Order of two Bloch levels at Γ in a rhombohedral lattice with space group R3̄c

A particle in the infinite continuum has H = −∇² + V, with

V = 0.1 C₁ + 0.2 C₂ + 0.1 C₃
C₁ = cos(x − 2z) + cos(y + 2z) + cos(x − y + 2z)
C₂ = cos(x + 4z) + cos(y − 4z) + cos(x − y − 4z)
C₃ = [sin(2x − y) − sin(x − 2y) − sin(x + y)] sin 3z

The coordinates are the phases bᵢ·r of the conventional cell's reciprocal basis, so ∇² = ∂x² + ∂x∂y + ∂y² + 0.1∂z², with energies in units of ħ²b₁²/2m. Reciprocal vectors G = (h, j, l) have integer entries with j + l − h divisible by 3, and |G|² = h² + hj + j² + 0.1l².

At Bloch vector k = (0, 0, 0), sector A is even under (x, y, z) → (−x, −x + y, −z + π), and odd under (−x + y, y, z + π). Sector B is odd under (−x + y, y, z + π) and (−x, −x + y, −z + π). Bound their lowest levels, E_A and E_B, and Δ = E_B − E_A.

Bounds are rounded outwards (lower ones down, upper ones up), and each term in a sum's upper bound is rounded up. Percentages, and bounds on Δ for this V, come from the printed numbers.

Term by term V ≥ −(0.1×3 + 0.2×3 + 0.1×3) = −1.2, and subdividing the cell proves V ≥ v = −0.619.

Sector A has symmetrized waves of kinetic energy 0.9, 1.1, 3, …, of which six are needed.

function | kinetic energy t | mean square
f₁ = sin 3z | 0.9 | 1/2
f₂ = sin(x + z) − sin(y − z) − sin(x − y − z) | 1.1 | 3/2
f₃ = sin(2x − y) − sin(x − 2y) − sin(x + y) | 3 | 3/2
f₄ = sin(x − 5z) − sin(y + 5z) − sin(x − y + 5z) | 3.5 | 3/2
f₅ = sin(x + 7z) − sin(y − 7z) − sin(x − y − 7z) | 5.9 | 3/2
f₆ = [sin(2x − y) − sin(x − 2y) − sin(x + y)] cos 6z | 6.6 | 3/4

C₁f₁ = (1/2) f₂ − (1/2) f₄
C₂f₁ = −(1/2) f₂ + (1/2) f₅
C₃f₁ = (1/2) f₃ − (1/2) f₆
Vf₁ = −0.05 f₂ + 0.05 f₃ − 0.05 f₄ + 0.1 f₅ − 0.05 f₆

So f₁ has energy θ = 0.9, and squared couplings (after normalization) w₂ = 0.05²×3 = 0.0075, w₃ = 0.05²×3 = 0.0075, w₄ = 0.05²×3 = 0.0075, w₅ = 0.1²×3 = 0.03 and w₆ = 0.05²×(3/2) = 0.00375. W = V − v is nonnegative with mean 0.619 in f₁, so Cauchy–Schwarz gives W ≥ |Wf₁⟩⟨Wf₁|/⟨f₁, Wf₁⟩ (Aronszajn). This rank-one term lifts the lowest level of −∇² + v from 0.281 to at least E, for any E between that and the next level, 0.481, at which Σ w/(t + v − E) ≤ 0.619²/(E − 0.281) − 0.619. At E = 0.47 the left side is 0.0075/0.011 + 0.0075/1.911 + 0.0075/2.411 + 0.03/4.811 + 0.00375/5.511 ≤ 0.682 + 0.004 + 0.004 + 0.007 + 0.001 = 0.698 and the right is at least 1.408, so E_A ≥ 0.47. V averages −0.1 in f₂, so f₁ + u f₂ has energy (0.9 − 0.3 u + 3 u²)/(1 + 3 u²), and u = 0.33 gives E_A ≤ 0.86.

Sector B starts at t = 0.9, 1.1, 3.5, …, of which five are needed.

function | t | mean square
g₁ = cos 3z | 0.9 | 1/2
g₂ = cos(x + z) + cos(y − z) + cos(x − y − z) | 1.1 | 3/2
g₃ = cos(x − 5z) + cos(y + 5z) + cos(x − y + 5z) | 3.5 | 3/2
g₄ = cos(x + 7z) + cos(y − 7z) + cos(x − y − 7z) | 5.9 | 3/2
g₅ = [sin(2x − y) − sin(x − 2y) − sin(x + y)] sin 6z | 6.6 | 3/4

C₁g₁ = (1/2) g₂ + (1/2) g₃
C₂g₁ = (1/2) g₂ + (1/2) g₄
C₃g₁ = (1/2) g₅
Vg₁ = 0.15 g₂ + 0.05 g₃ + 0.1 g₄ + 0.05 g₅

Here θ = 0.9, and w₂ = 0.15²×3 = 0.0675, w₃ = 0.05²×3 = 0.0075, w₄ = 0.1²×3 = 0.03 and w₅ = 0.05²×(3/2) = 0.00375. Now W has mean 0.619, and E = 0.44 lies between 0.281 and 0.481. The sum is 0.0675/0.041 + 0.0075/2.441 + 0.03/4.841 + 0.00375/5.541 ≤ 1.647 + 0.004 + 0.007 + 0.001 = 1.659, against 0.619²/0.159 − 0.619 ≥ 1.79, so E_B ≥ 0.44. V averages 0.1 in g₂, so g₁ + u g₂ has energy (0.9 + 0.9 u + 3.6 u²)/(1 + 3 u²), and u = −0.33 gives E_B ≤ 0.76.

So far −0.42 ≤ Δ ≤ 0.29, which leaves the order open. Now let P project on a sector's n functions of least kinetic energy, listed above or not. Ritz's upper bound ignores the rest. Schur's lower bound keeps the couplings to them, but lowers V to −0.619 among them. Aronszajn's lowers W = V + 0.619 ≥ 0 to WP(PWP)⁻¹PW, and also bounds the second level, which Temple's inequality needs.

sector | n | Ritz (upper) | Schur | Aronszajn | Temple | (upper − best lower)/splitting | time
A | 1 | 0.90 | 0.46 | 0.47 | −39.35 | 481% | 5 ms
A | 3 | 0.848 | 0.825 | 0.826 | 0.523 | 25% | 4 ms
A | 7 | 0.8309 | 0.8296 | 0.8296 | 0.7994 | 1.5% | 5 ms
A | 17 | 0.829764 | 0.829741 | 0.829741 | 0.828669 | 0.026% | 5 ms
A | 39 | 0.82974272 | 0.82974268 | 0.82974268 | 0.82973994 | 4.5×10⁻⁵% | 8 ms
B | 1 | 0.90 | 0.35 | 0.44 | 0.08 | 515% | 4 ms
B | 3 | 0.750 | 0.738 | 0.739 | 0.677 | 12% | 4 ms
B | 7 | 0.74098 | 0.74036 | 0.74037 | 0.73510 | 0.68% | 5 ms
B | 16 | 0.7404305 | 0.7404246 | 0.7404246 | 0.7403077 | 0.0066% | 5 ms
B | 37 | 0.74042490 | 0.74042487 | 0.74042487 | 0.74042421 | 3.4×10⁻⁵% | 8 ms

Hence −0.08931785 ≤ Δ ≤ −0.08931778, and B is lower. Among all the levels at this k (uncertified), E_A is band 3 and E_B is band 2.

First-order perturbation theory gives Δ = 0, missing the splitting. Second order gives 0.9 − 0.0075/0.2 − 0.0075/2.1 − 0.0075/2.6 − 0.03/5 − 0.00375/5.7 ≈ 0.849 for A, which is provably too high, by about 22% of |Δ|. For B it gives 0.9 − 0.0675/0.2 − 0.0075/2.6 − 0.03/5 − 0.00375/5.7 ≈ 0.553, which is provably too low, by about 210% of |Δ|.

By Hellmann–Feynman, ⟨C⟩ is a level's slope in that term's amplitude. Every term has mean 0 in f₁ and g₁. The means in the converged states are uncertified, and the last column is proved.

term | mean in state A | in state B | Δ without the term
C₁ | 0.40 | −0.51 | [0.00239, 0.00240]
C₂ | −0.90 | −0.84 | [0.0292, 0.0293]
C₃ | −0.06 | −0.01 | [−0.0918, −0.0917]

Removing C₁ or C₂ reverses the order.